Sturm sequences for eleven atoms in a Kerr cavity with seven excitations

A boson a and a spin 11/2 have H = Ua†²a² + δa†a + g(a†S⁻ + aS⁺), with a†a + Sᶻ = 3/2. Enclose the two lowest levels E₀ and E₁ for
  (a) U = −2, δ = 1, g = 1
  (b) U = −2, δ = −1, g = 1
  (c) U = 1, δ = 2, g = 2
  (d) U = 2, δ = 8, g = 3

Bounds are rounded outwards (lower ones down, upper ones up), and square roots are rounded up. Percentages come from the rounded numbers as printed, and are rounded up.

(a) In the states with k photons, for k = 0 to 7, H is tridiagonal, and the squared element from k to k + 1 is cₖ = g²(k + 1)(7 − k)(k + 5). The diagonal is d = (0, 1, −2, −9, −20, −35, −54, −77), and c = (35, 72, 105, 128, 135, 120, 77). With √c ≤ (6, 8.5, 10.3, 11.4, 11.7, 11, 8.8), Gershgorin gives E₀ ≥ −85.8. Gaussian elimination writes H − E as a sum of squares, weighted by the pivots q₀ = d₀ − E and qₖ₊₁ = dₖ₊₁ − E − cₖ/qₖ. By Sylvester's law of inertia, as many are negative as there are levels below E. They are exact fractions, shown rounded:
E | pivots (rounded) | levels below E
−80.3 | 80.30, 80.86, 77.41, 69.94, 58.47, 42.99, 23.51, 0.02 | 0
−80.2 | 80.20, 80.76, 77.31, 69.84, 58.37, 42.89, 23.40, −0.09 | 1
−56.9 | 56.90, 57.28, 53.64, 45.94, 34.11, 17.94, −3.79, 0.23 | 1
−56.8 | 56.80, 57.18, 53.54, 45.84, 34.01, 17.83, −3.93, −0.61 | 2
So −80.3 < E₀ < −80.2 and −56.9 < E₁ < −56.8. E₁ − E₀ is 23.4 to within 0.5%.

(b) The diagonal is d = (0, −1, −6, −15, −28, −45, −66, −91), and c = (35, 72, 105, 128, 135, 120, 77). With √c ≤ (6, 8.5, 10.3, 11.4, 11.7, 11, 8.8), Gershgorin gives E₀ ≥ −99.8.
E | pivots (rounded) | levels below E
−95 | 95.00, 93.63, 88.23, 78.81, 65.38, 47.94, 26.50, 1.09 | 0
−94 | 94.00, 92.63, 87.22, 77.80, 64.35, 46.90, 25.44, −0.03 | 1
−69 | 69.00, 67.49, 61.93, 52.30, 38.55, 20.50, −2.85, 4.98 | 1
−68 | 68.00, 66.49, 60.92, 51.28, 37.50, 19.40, −4.19, −4.60 | 2
So −95 < E₀ < −94 and −69 < E₁ < −68. E₁ − E₀ is 26 to within 3.9%.

(c) The diagonal is d = (0, 2, 6, 12, 20, 30, 42, 56), and c = (140, 288, 420, 512, 540, 480, 308). With √c ≤ (11.9, 17, 20.5, 22.7, 23.3, 22, 17.6), Gershgorin gives E₀ ≥ −31.5.
E | pivots (rounded) | levels below E
−25.6 | 25.60, 22.13, 18.59, 15.00, 11.47, 8.54, 11.38, 54.52 | 0
−25.5 | 25.50, 22.01, 18.41, 14.69, 10.65, 4.81, −32.38, 91.01 | 1
−12.7 | 12.70, 3.68, −59.64, 31.74, 16.57, 10.11, 7.23, 26.09 | 1
−12.6 | 12.60, 3.49, −63.95, 31.17, 16.17, 9.21, 2.49, −55.27 | 2
So −25.6 < E₀ < −25.5 and −12.7 < E₁ < −12.6. E₁ − E₀ is 12.9 to within 0.8%.

(d) The diagonal is d = (0, 8, 20, 36, 56, 80, 108, 140), and c = (315, 648, 945, 1152, 1215, 1080, 693). With √c ≤ (17.8, 25.5, 30.8, 34, 34.9, 32.9, 26.4), Gershgorin gives E₀ ≥ −36.3.
E | pivots (rounded) | levels below E
−27.4 | 27.40, 23.90, 20.29, 16.83, 14.94, 26.09, 94.00, 160.03 | 0
−27.3 | 27.30, 23.76, 20.03, 16.12, 11.83, 4.59, −100.03, 174.23 | 1
−7.2 | 7.20, −28.55, 49.90, 24.26, 15.72, 9.89, 6.02, 32.12 | 1
−7.1 | 7.10, −29.27, 49.24, 23.91, 14.92, 5.65, −76.05, 156.21 | 2
So −27.4 < E₀ < −27.3 and −7.2 < E₁ < −7.1. E₁ − E₀ is 20.2 to within 0.5%.